Second-order bounds on the dipole moment μ_y of HSP

HSP lies in the yz plane, with z pointing from S to P and H on the +y side. It has S–H = 1.39 Å, S–P = 1.99 Å and ∠HSP = 108°. Ĥ is the Coulomb Hamiltonian of 12 electrons (20 more are frozen) in 9 orbitals: 9a′² 10a′² 11a′² 12a′² 3a″² 13a′² of Hartree–Fock (RHF) in cc-pVDZ, and the 3 virtual combinations closest to the STO-3G space. Its rounded integrals define a finite-basis problem, not the continuum one. Energies are in Eh, with totals counted from E(RHF) = −738.797 Eh. The Fock levels are 9a′ −1.023 (71% on S), 10a′ −0.732 (55% on P), 11a′ −0.551 (55% on S), 12a′ −0.448 (51% on S), 3a″ −0.429 (85% on S), 13a′ −0.301 (89% on P), 4a″ 0.092 (85% on P), 14a′ 0.333 (52% on P) and 15a′ 0.370 (50% on S). Percentages are uncertified weights of orbitals on atoms and, below, of vectors in excitations i → a of the RHF determinant (only the largest are listed).

ψ is the lowest of 1316 ¹A′ states (in Cs), and A is the dipole moment μ_y, Σqy over all charges q, about the centre of nuclear charge (in D). Operators are projected on these states. Enclose ⟨A⟩ in ψ with a width quadratic in the error of the trial states φ: the normalized Møller–Plesset wavefunctions through a given order. A sharp floor under the second level may be used. Bounds are rounded outwards. Widths are taken from the printed bounds; other table entries, intermediate steps and diagnostics use unrounded values.

As exceptions, shares of the width and ratios quoted in the text come from the printed numbers. The bound s on the sine of φ's angle to ψ is rounded up.

The one-electron matrix of A has the rounded eigenvalues −6.47, −2.78, −2.04, 0.12, 0.13, 0.2, 0.23, 2.79, 3.22, and the frozen electrons add 3.97. Filling the unrounded ones from either end with 6 pairs gives A₋ = −17.8 ≤ A ≤ A₊ = 17.4. The second ¹A′ level (93% 13a′² → 4a″²), rounded down, is β = 0.138. A verified Cholesky factorization of Ĥ − β plus a rank-one term proves that only ψ lies below it (this step needs the whole matrix, and is not timed below). Let E and a be the means in φ, r = (Ĥ − E)φ, σ = ‖r‖ and f = (A − a)φ. By Temple and Eckart, the sine of φ's angle to ψ is at most s = σ/√(σ² + (β − E)²).

For x ⊥ φ, subtracting [Ĥ, |x⟩⟨φ| − |φ⟩⟨x|] from A leaves ⟨A⟩ unchanged since ψ is an eigenstate (the hypervirial theorem). In φ, the mean becomes a′ = a − 2⟨r, x⟩ and the spread ρ = ‖f − Kx‖, where K is Ĥ − E projected off φ. Splitting ψ along and across φ then puts ⟨A⟩ between a′ ∓ 2sρ + s²(A∓ − a′ ∓ 2σ‖x‖), and solving Kx ≈ f removes the term linear in s.

Order 4 has E = −0.0591 and σ = 0.01086, so s = 0.01086/√(0.01086² + 0.1971²) ≈ 0.0551. It has a = 0.921, ‖f‖ = 4.139 and ⟨r, f⟩ = 0.00182. On f, K has mean 0.65568 and root mean square 0.66728, so the best multiple is x = (0.65568/0.66728²) f = 1.47 f, with ρ = 4.139×√(1 − (0.65568/0.66728)²) ≈ 0.768. With x minimizing ρ among m vectors f, Kf, …:
m | ms | ρ | ‖x‖ | a′ | 2sρ | lower | upper
0 | – | 4.14 | 0 | 0.921 | 0.455 | 0.4 | 1.5
1 | 4 | 0.768 | 6.09 | 0.916 | 0.0845 | 0.77 | 1.06
2 | 12 | 0.379 | 6.46 | 0.912 | 0.0417 | 0.81 | 1.01
4 | 21 | 0.154 | 6.66 | 0.908 | 0.0170 | 0.83 | 0.98
8 | 31 | 0.0190 | 6.74 | 0.907 | 0.00209 | 0.84 | 0.96
16 | 45 | 0.000712 | 6.74 | 0.906 | 7.83×10⁻⁵ | 0.84 | 0.96
32 | 69 | 4.51×10⁻⁷ | 6.74 | 0.906 | 4.96×10⁻⁸ | 0.84 | 0.96

At m = 8 the bounds are 0.907 − 0.00209 − 0.00303×(18.71 + 0.15) and 0.907 + 0.00209 + 0.00303×(16.49 + 0.15). The two terms in ρ are then 3.5% of the width, against 83% at m = 0. The last x is 46% 11a′ → 15a′, 28% 13a′ → 15a′ and 15% 11a′ → 14a′, and its largest contributions to a′ − a are −0.0092 (13a′ → 15a′), 0.0045 (11a′ → 15a′) and −0.0042 (3a″ 13a′ → 4a″ 15a′).

Diagonalization gives 0.9061, from which these errors are counted. Each row uses the first m within 15% of its best width (before clipping to A's range), and the last column divides its width by 0.106, the distance from RHF's 1.012 to the uncertified true 0.906 (A₋ or A₊ marks a bound no better than that):
φ | dimension | σ | s | error of a | of the last a′ | width at m = 0 | m used | lower | upper | relative width
RHF | 1 | 0.264 | 0.887 | 0.11 | −0.0050 | 35 | 1 | A₋ | A₊ | 330
order 1 | 106 | 0.0973 | 0.460 | 0.093 | 0.0040 | 16 | 2 | −3.9 | 5.3 | 87
order 2 | 891 | 0.0420 | 0.211 | 0.047 | 0.0024 | 5.2 | 4 | −0.1 | 1.8 | 18
order 3 | 1316 | 0.0204 | 0.104 | 0.028 | 0.00096 | 2.2 | 8 | 0.70 | 1.10 | 3.8
order 4 | 1316 | 0.0109 | 0.0551 | 0.015 | 0.00036 | 1.1 | 8 | 0.84 | 0.96 | 1.1
order 6 | 1316 | 0.00347 | 0.0176 | 0.0046 | 5.0×10⁻⁵ | 0.32 | 8 | 0.899 | 0.912 | 0.12
order 8 | 1316 | 0.00122 | 0.00618 | 0.0014 | 6.3×10⁻⁶ | 0.11 | 16 | 0.9053 | 0.9068 | 0.014

From order 1 to order 8, s falls 74-fold, the plain width 150-fold and the corrected one 6100-fold. The RHF value, 1.01219, is first excluded by order 4, and order 8 proves that correlation in this space lowers ⟨A⟩ by 0.1053 to 0.1069 D. ⟨A⟩ is positive, as order 3 is the first to prove. Of the uncertified shift, −0.106, changes of occupation (chiefly 12a′ −0.025, 3a″ −0.034, 4a″ +0.056, 14a′ +0.031 and 15a′ +0.033) supply −0.080. The other −0.026 is off-diagonal, A_pq times the density matrix, with its largest terms from 13a′–15a′ (2×1.19×(−0.0463) ≈ −0.11), 11a′–15a′ (2×2.54×0.0108 ≈ 0.055) and 11a′–14a′ (2×1.28×(−0.0111) ≈ −0.028).

Changing S–P from 1.99 Å, with new orbitals, order 8 gives:
S–P | RHF | range | s | m | ρ | a′ | lower | upper
1.70 Å | 0.77 | [−17.5, 17.5] | 0.0025 | 16 | 0.00047 | 0.64100 | 0.64089 | 0.64111
2.30 Å | 1.02 | [−17.9, 17.3] | 0.023 | 16 | 0.0011 | 0.949 | 0.939 | 0.958
2.70 Å | 0.94 | [−18, 17.3] | 0.42 | 2 | 0.45 | 0.9 | −2.8 | 4.2
3.20 Å | 0.88 | [−18, 17.3] | 0.95 | 1 | 1.4 | 1 | A₋ | A₊

So ⟨A⟩ rises at each step up to 2.30 Å.